First hole band in a continuum model of WSe₂/MoS₂ at 2°

Take a moiré period of 6.3 nm and a mass of 0.43 mₑ, rounded so that a wave p = (h, j), in reciprocal vectors 60° apart, costs 118|p|² = 118(h² + hj + j²) meV. Summing over g = (1, 0), (−1, 1), (0, −1), and with illustrative couplings, one valley's holes see −16 Σ cos(g·r + 15°). K is (1/3, 1/3). With bands E₁(k) ≤ E₂(k) ≤ …, bound the first one's width W and the gap Δ = min E₂ − max E₁.

Bounds not marked as approximate are rounded outwards (lower ones down, upper ones up), scaled squared distances up and margins down. Percentages and bounds on W and Δ come from the printed numbers.

The potential is at least −46.4, so H ≥ 118|p|² − 46.4. Using that on the waves beyond a cutoff, in the Schur complement, gives a lower matrix to set against Ritz's. At Γ and ±K, combine each wave with its turns by 120°, which takes (1, 0) to (−1, 1), and by 240°, weighted by 1, ωᵐ and ω²ᵐ, with ω = exp(2πi/3). H conserves this rotation index m, and the waves with |p|² ≤ 1/3 give these small matrices:

k | m | diagonal entry | lowest level ≤ | with more waves
Γ | 0 | 0 | 0 | [−3.6, −3.5]
Γ | 1 | – | – | [109.0, 109.1]
Γ | 2 | – | – | [109.0, 109.1]
K | 0 | 118/3 − 16 cos 15° ≈ 23.88 | 23.9 | [21.4, 21.5]
K | 1 | 118/3 − 16 cos 135° ≈ 50.65 | 50.7 | [48.8, 48.9]
K | 2 | 118/3 − 16 cos 255° ≈ 43.47 | 43.5 | [42.7, 42.8]

Time reversal gives −K the levels of K, with m = 1 and 2 exchanged. In the whole zone |k| ≤ 1/√3, and one lower matrix serves for all levels below 106 if the omitted waves lie higher:

waves | omitted waves at least | upper − lower for E₁ and E₂ at the corners
13 | 118(√4 − 1/√3)² − 46.4 ≈ 192 | up to about 0.89
19 | 118(√7 − 1/√3)² − 46.4 ≈ 458 | up to about 0.0036

The symmetry k → −k, the rotations and a mirror with complex conjugation leave 1/12 of the zone, a triangle with corners Γ = (0, 0), M = (1/2, 0) and K = (1/3, 1/3). Cut it into cells, and let μ ≤ E₁ be the lower matrix's least eigenvalue. For any point c, μ − 118|k − c|² is concave in k, so its least value at the corners bounds the whole cell. With rounded entries, four triangles give E₁ ≥ −3.7:

corners | μ there | c | 118 × squared distance to c | least difference
Γ, (1/4, 0), (1/12, 1/12) | −3.6, 3.2, −1.3 | (0.01, 0) | 0.1, 6.8, 2.2 | −3.7
(1/12, 1/12), (1/4, 0), (1/6, 1/6) | −1.3, 3.2, 5.4 | (1/12, 1/12) | 0, 2.5, 2.5 | −1.3
(1/6, 1/6), M, K | 5.4, 17.0, 21.4 | (1/6, 1/6) | 0, 9.9, 9.9 | 5.4
(1/4, 0), M, (1/6, 1/6) | 3.2, 17.0, 5.4 | (0.25, 0.01) | 0.1, 7.1, 2.2 | 3.1

From above, freeze each cell's lowest state at its centre. Its energy is convex in k, so the corners prove E₁ ≤ 26.7:

corners | frozen state's energy there
Γ, M, (1/6, 1/6) | −2.5, 23.9, 5.6
(1/6, 1/6), (1/3, 1/12), (1/4, 1/4) | 5.8, 11.8, 15.9
(1/4, 1/4), (1/3, 1/12), K | 15.7, 13.0, 26.7
(1/3, 1/12), M, K | 14.1, 18.6, 26.0

E₂ is bounded from below like E₁, after adding to the lower matrix a large multiple of the projector on the centre's lowest state, which has rank one. Conversely, E₁ ≤ −3.542 at Γ, E₁ ≥ 21.485 at K and E₂ ≤ 35.918 at M, so Δ ≤ 14.433 and W ≥ 25.027. The slack is the distance to that, as a share of it. Now bisect the worst cell repeatedly, each half keeping its parent's bound if that is better. Here the corner values and distances aren't rounded.

triangles, at most | min E₁ ≥ | max E₁ ≤ | min E₂ ≥ | W ≤ | slack | time
4 | −3.6 | 26.7 | 31.6 | 30.3 | 21% | 67 ms
16 | −3.56 | 21.85 | 35.83 | 25.41 | 1.5% | 0.2 s
64 | −3.556 | 21.489 | 35.915 | 25.045 | 0.072% | 1.2 s

So 25.027 ≤ W ≤ 25.045 and 14.426 ≤ Δ ≤ 14.433 meV. The band is isolated, with Δ/W ≥ 0.57, and has m = 0, 0 and 0 at Γ, K and −K.

As the amplitude varies from its 16 meV, these are the lowest state's m and the least margin by which it lies below the next:

amplitude | Γ | K | −K
2 | 0, by 116 | 0, by 2.4 | 0, by 2.4
6 | 0, by 112 | 0, by 7.6 | 0, by 7.6
20 | 0, by 106 | 0, by 26 | 0, by 26
60 | 0, by 126 | 0, by 86 | 0, by 86